Ground-state bootstrap of a ring of quartic oscillators

On the whole of ℝ⁴, with ħ = 1, H = ½(p_x² + p_y² + p_z² + p_w²) + V and
  V = (x² + y² + z² + w²) + 0.1(x⁴ + y⁴ + z⁴ + w⁴) + 0.25[(x − w)⁴ + (x − y)⁴ + (y − z)⁴ + (z − w)⁴] − (x + y + z + w).
Bound the ground energy E₀ on both sides.

Bounds, including derived ones, are rounded outwards (lower ones down, upper ones up). Widths, growth factors and percentages come from the printed numbers, and keep two significant digits.

Expanded, V = 0.6x⁴ − x³y − x³w + 1.5x²y² + 1.5x²w² − xy³ − xw³ + 0.6y⁴ − y³z + 1.5y²z² − yz³ + 0.6z⁴ − z³w + 1.5z²w² − zw³ + 0.6w⁴ + x² + y² + z² + w² − x − y − z − w. The ground state is invariant under (y, w) → (w, y), (x, z) → (z, x) and (x, y, z, w) → (y, x, w, z). The partial derivatives of V are
  V_x = 2.4x³ − 3x²y − 3x²w + 3xy² + 3xw² − y³ − w³ + 2x − 1
  V_y = −x³ + 3x²y − 3xy² + 2.4y³ − 3y²z + 3yz² − z³ + 2y − 1
  V_z = −y³ + 3y²z − 3yz² + 2.4z³ − 3z²w + 3zw² − w³ + 2z − 1
  V_w = −x³ + 3x²w − 3xw² − z³ + 3z²w − 3zw² + 2.4w³ + 2w − 1
Stationarity, ⟨[H, O]⟩ = 0, gives
  O = xp_x: ⟨p_x²⟩ = 2.4⟨x⁴⟩ − 3⟨x³y⟩ − 3⟨x³w⟩ + 3⟨x²y²⟩ + 3⟨x²w²⟩ − ⟨xy³⟩ − ⟨xw³⟩ + 2⟨x²⟩ − ⟨x⟩
  O = p_x: 2.4⟨x³⟩ − 3⟨x²y⟩ − 3⟨x²w⟩ + 3⟨xy²⟩ + 3⟨xw²⟩ − ⟨y³⟩ − ⟨w³⟩ + 2⟨x⟩ − 1 = 0
So E₀ = ⟨ε⟩, with ε = 1.8x⁴ − 3x³y − 3x³w + 4.5x²y² + 4.5x²w² − 3xy³ − 3xw³ + 1.8y⁴ − 3y³z + 4.5y²z² − 3yz³ + 1.8z⁴ − 3z³w + 4.5z²w² − 3zw³ + 1.8w⁴ + 2x² + 2y² + 2z² + 2w² − 1.5x − 1.5y − 1.5z − 1.5w.

Every state has ⟨O†O⟩ ≥ 0, and the ground state also has ⟨O†[H, O]⟩ ≥ 0, as O cannot lower its energy. For O = ∂_x + W, with a polynomial W, these are ⟨P⟩ ≥ 0 and ⟨N⟩ ≥ 0, where
  P = xV_x + W² − W_x, N = ½V_xx − 2WV_x + 0.5|∇W|², and likewise in the other variables.

From above:
  O = ∂_x + 2.5x − 0.1y − 0.1w: N₁ = −12x⁴ + 15.48x³y + 15.48x³w − 15.6x²y² − 1.2x²yw − 15.6x²w² + 5.6xy³ + 0.6xy²w + 0.6xyw² + 5.6xw³ − 0.2y⁴ − 0.2y³w − 0.2yw³ − 0.2w⁴ − 6.4x² − 2.6xy − 2.6xw + 1.5y² + 1.5w² + 5x − 0.2y − 0.2w + 4.135
  O = ∂_y − 0.1x + 2.5y − 0.1z: N₂ = −0.2x⁴ + 5.6x³y − 0.2x³z − 15.6x²y² + 0.6x²yz + 15.48xy³ − 1.2xy²z + 0.6xyz² − 0.2xz³ − 12y⁴ + 15.48y³z − 15.6y²z² + 5.6yz³ − 0.2z⁴ + 1.5x² − 2.6xy − 6.4y² − 2.6yz + 1.5z² − 0.2x + 5y − 0.2z + 4.135
  O = ∂_z − 0.1y + 2.5z − 0.1w: N₃ = −0.2y⁴ + 5.6y³z − 0.2y³w − 15.6y²z² + 0.6y²zw + 15.48yz³ − 1.2yz²w + 0.6yzw² − 0.2yw³ − 12z⁴ + 15.48z³w − 15.6z²w² + 5.6zw³ − 0.2w⁴ + 1.5y² − 2.6yz − 6.4z² − 2.6zw + 1.5w² − 0.2y + 5z − 0.2w + 4.135
  O = ∂_w − 0.1x − 0.1z + 2.5w: N₄ = −0.2x⁴ − 0.2x³z + 5.6x³w + 0.6x²zw − 15.6x²w² − 0.2xz³ + 0.6xz²w − 1.2xzw² + 15.48xw³ − 0.2z⁴ + 5.6z³w − 15.6z²w² + 15.48zw³ − 12w⁴ + 1.5x² − 2.6xw + 1.5z² − 2.6zw − 6.4w² − 0.2x − 0.2z + 5w + 4.135
  −ε − 0.23N₁ − 0.23N₂ − 0.23N₃ − 0.23N₄ − 0.25V_x − 0.25V_y − 0.25V_z − 0.25V_w = 1.052x⁴ − 1.8484x³y + 0.092x³z − 1.8484x³w + 2.676x²y² − 0.138x²yz + 0.276x²yw − 0.138x²zw + 2.676x²w² − 1.8484xy³ + 0.276xy²z − 0.138xy²w − 0.138xyz² − 0.138xyw² + 0.092xz³ − 0.138xz²w + 0.276xzw² − 1.8484xw³ + 1.052y⁴ − 1.8484y³z + 0.092y³w + 2.676y²z² − 0.138y²zw − 1.8484yz³ + 0.276yz²w − 0.138yzw² + 0.092yw³ + 1.052z⁴ − 1.8484z³w + 2.676z²w² − 1.8484zw³ + 1.052w⁴ − 0.1x³ − 0.1y³ − 0.1z³ − 0.1w³ − 1.218x² + 1.196xy + 1.196xw − 1.218y² + 1.196yz − 1.218z² + 1.196zw − 1.218w² − 0.058x − 0.058y − 0.058z − 0.058w − 2.8042
This is −3.7 plus a sum of squares, whose exact Gram matrix has size 15.
Hence E₀ ≤ 3.7.

Give weight 1 to x, y, z and w and weight 2 to each momentum. Both conditions, for all O up to a total weight, and stationarity, for products of two such O, form a semidefinite program in the moments. Its least and greatest ⟨H⟩ bound E₀, and its duals are checked exactly. The width between the bounds is relative to the zero-point energy, E₀ − min V ≈ 3.80.

constraints | free moments | lower | upper | width | seconds
⟨V⟩ with position moments only | 16 | −0.9772 | none | — | 0.04
weight 2, without ⟨O†[H, O]⟩ ≥ 0 | 15 | 2.41 | none | — | 0.07
weight 2 (19 operators) | 22 | 2.41 | 3.52 | 0.29 | 0.1
weight 3 (55 operators) | 74 | 2.8247 | 2.852 | 0.0072 | 0.7
weight 4 (140 operators) | 174 | 2.8264219 | 2.82658 | 4.2×10⁻⁵ | 7

Trial states give E₀ ≤ 2.914 (Hartree product) and E₀ ≤ 2.8264290 (15 oscillator states a variable). The bootstrap's upper bound passes the first at weight 3.

With constraints left out at weight 3, each bound's distance from the opposite end of the best interval, [2.8264219, 2.8264290], grows by the factor in brackets:

restriction | lower | upper
momenta appear in no product | 2.8198 (×3.8) | 3.34 (×20)
no O above weight 2 mixes three variables | 2.8246 (×1.1) | 2.852 (×1.0)
⟨O†O⟩ only without momenta | 1.15 (×970) | 3.35 (×20)
⟨O†[H, O]⟩ ≥ 0 only to weight 2, stationarity kept | 2.41 (×240) | 3.52 (×27)
⟨O†O⟩ only to weight 2 | 2.41 (×240) | 3.51 (×27)

The same constraints bound other means. The further columns are uncertified.

mean of | certified at weight 3 | a loose optimum at weight 2, without ⟨O†[H, O]⟩ ≥ 0 | Hartree product state
x | [0.42416, 0.42492] | 0.42 | 0.43
x² | [0.4183, 0.4207] | 0.45 | 0.41
xy | [0.2119, 0.2138] | 0.19 | 0.18
yw | [0.1911, 0.1940] | 0.18 | 0.18
x⁴ | [0.4508, 0.4573] | 0.47 | 0.42
p_x² | [1.0854, 1.0952] | 0.92 | 1.13

The covariance of x and y is in [0.0313, 0.0339], so they are correlated. A Gaussian with variances 0.22, 0.22, 0.22 and 0.22, centred at (0.43, 0.43, 0.43, 0.43), gives E₀ ≤ 2.9226, above the best upper bound by 2.5% of the zero-point energy. The harmonic approximation min V + ½Σω, with min V ≈ −0.977 and ω ≈ 1.51, 1.51, 1.51, 1.51, gives 2.043, which is provably too low.